The fourth heavy-hole miniband of a GaAs/AlGaAs superlattice with nine layers in 18.8 nm

At zero in-plane momentum, a heavy hole's envelope u(z) has H = −(d/dz) p (d/dz) + V, with p = (38.1/m) meV nm² for a relative mass m. These model layers repeat without end:

layer | material | d (nm) | V (meV) | m
1 | Al0.3Ga0.7As | 0.5 | 150 | 0.38
2 | GaAs | 4 | 0 | 0.35
3 | Al0.1Ga0.9As | 1.2 | 50 | 0.36
4 | Al0.3Ga0.7As | 0.8 | 150 | 0.38
5 | GaAs | 5 | 0 | 0.35
6 | Al0.1Ga0.9As | 0.8 | 50 | 0.36
7 | Al0.3Ga0.7As | 1 | 150 | 0.38
8 | GaAs | 3.5 | 0 | 0.35
9 | Al0.1Ga0.9As | 2 | 50 | 0.36

Enclose miniband 4 for all Bloch vectors, in meV.

All bounds are rounded outwards (lower ones down, upper ones up). Widths, gaps and percentages come from the printed bounds.

A free (Neumann) cut lets u jump, so it can only lower the levels. A hard (Dirichlet) one forces u = 0, and can only raise them. Neither leaves any dependence on the Bloch vector. Cutting all nine interfaces leaves boxes with levels V + p(jπ/d)², from j = 0 if free and j = 1 if hard. Here p ≈ 100.263, 108.857, 105.833, 100.263, 108.857, 105.833, 100.263, 108.857, 105.833 and pπ²/d² ≈ 3958, 67.15, 725.4, 1546, 42.98, 1632, 989.6, 87.70, 261.1. Rounded outwards, the free levels start 0, 0, 0, 42, 50 and the hard ones 43, 68, 88, 172, 269.

Cutting through the middles of layers 1, 4 and 7 leaves three wells.

between layers | lowest free levels ≥ | lowest hard levels ≤
1 and 4 | 16.8, 74.5 | 35.7, 138.1
4 and 7 | 15.2, 62.7, 142.1 | 25.7, 101.7, 225.8
7 and 1 | 23.4, 79.1 | 36.5, 131.8

Sorted, these put miniband 4 in [62.7, 101.7] and miniband 5 above 74.5, which doesn't separate them.

Each level is certified by a count. A layer's solution with end values u and w gives ⟨H − E⟩ = a(u² + w²) − 2buw, where q = √(|E − V|/p), a = pq cot qd and b = pq/sin qd (hyperbolic if E < V). Adding these forms gives an exact Schur complement, a cyclic matrix in which neighbouring interfaces couple by −b (the last by +b if u is antiperiodic). So the levels below E number Σ ⌊qd/π⌋, over layers with E > V, plus that matrix's negative pivots (Wittrick–Williams).

By Floquet theory the bottom of miniband 4 is the fourth antiperiodic level. At E = 70.1, with p and q unrounded in the later columns:

layer | E − V | q | qd | a | b
1 | −79.9 | 0.8927 | 0.446 | 213.669 | 194.020
2 | 70.1 | 0.8025 | 3.210 | 1276.996 | −1279.980
3 | 20.1 | 0.4358 | 0.523 | 80.004 | 92.347
4 | −79.9 | 0.8927 | 0.714 | 145.945 | 115.277
5 | 70.1 | 0.8025 | 4.012 | 73.581 | −114.215
6 | 20.1 | 0.4358 | 0.349 | 126.888 | 135.010
7 | −79.9 | 0.8927 | 0.893 | 125.581 | 88.088
8 | 70.1 | 0.8025 | 2.809 | −252.610 | 267.288
9 | 20.1 | 0.4358 | 0.872 | 38.785 | 60.262

From the interface before layer 1, the diagonal is 252.454, 1490.665, 1357.000, 225.949, 219.526, 200.469, 252.469, −127.029, −213.825 and the corner entry 60.262. These rounded entries have pivots 252, 1342, 136, 163, 138, 106, 80.5, −223, 1.7, of the same signs as the exact ones, so the count is 2 + 1 = 3 and the bottom is above 70.1.

The top of miniband 4 is the fourth periodic level. At E = 75.5:

layer | E − V | q | qd | a | b
1 | −74.5 | 0.8620 | 0.431 | 212.792 | 194.450
2 | 75.5 | 0.8328 | 3.331 | 472.303 | −480.925
3 | 25.5 | 0.4909 | 0.589 | 77.750 | 93.509
4 | −74.5 | 0.8620 | 0.690 | 144.593 | 115.920
5 | 75.5 | 0.8328 | 4.164 | 55.376 | −106.232
6 | 25.5 | 0.4909 | 0.393 | 125.421 | 135.754
7 | −74.5 | 0.8620 | 0.862 | 123.947 | 88.845
8 | 75.5 | 0.8328 | 2.915 | −392.910 | 403.233
9 | 25.5 | 0.4909 | 0.982 | 34.713 | 62.480

From the interface before layer 1, the diagonal is 247.505, 685.095, 550.053, 222.343, 199.969, 180.797, 249.368, −268.963, −358.197 and the corner entry −62.480. These rounded entries have pivots 248, 532, 116, 147, 108, 76.7, 8.9, −1152, −1.4, of the same signs as the exact ones, so the count is 2 + 2 = 4 and the top is below 75.5.

Bisecting on the same count gives the levels for each choice of cut:

cut at | bottom ≥ | top ≤ | excess over the last row's width | time
every interface | 42 | 172 | 2334% | –
every barrier | 62.7 | 101.7 | 630% | 1.1 s
middle of layer 1 only | 69.90 | 76.18 | 18% | 0.2 s on average
middle of layer 2 only | 34.6 | 84.8 | 840% | –
middle of layer 3 only | 69.78 | 78.67 | 66% | –
middle of layer 4 only | 67.2 | 83.9 | 213% | –
middle of layer 5 only | 32.8 | 76.3 | 715% | –
middle of layer 6 only | 63.1 | 82.6 | 265% | –
middle of layer 7 only | 68.60 | 77.92 | 75% | –
middle of layer 8 only | 37.1 | 79.6 | 696% | –
middle of layer 9 only | 69.82 | 75.51 | 6.6% | –
no cut | 70.15 | 75.49 | – | 0.2 s

The free cut in layer 4 loses about 3.0 at the bottom. Adding γu² just after it and subtracting γu² just before it changes nothing in the uncut crystal, but makes the bound 69.25 at γ = 14, 70.15 at γ = 28 and 63.60 at γ = 56 meV nm. These γ are chosen from the uncut crystal's edge state, as about half, once and twice its p(du/dz)/u ≈ 27.9 there.

With no cut, the bottom is also at most 70.16 and the top at least 75.48, so the width lies in [5.32, 5.34]. Miniband 3 ends in [32.80, 32.81], so the gap below lies in [37.34, 37.36]. Miniband 5 starts in [85.09, 85.10], so the gap above lies in [9.60, 9.62].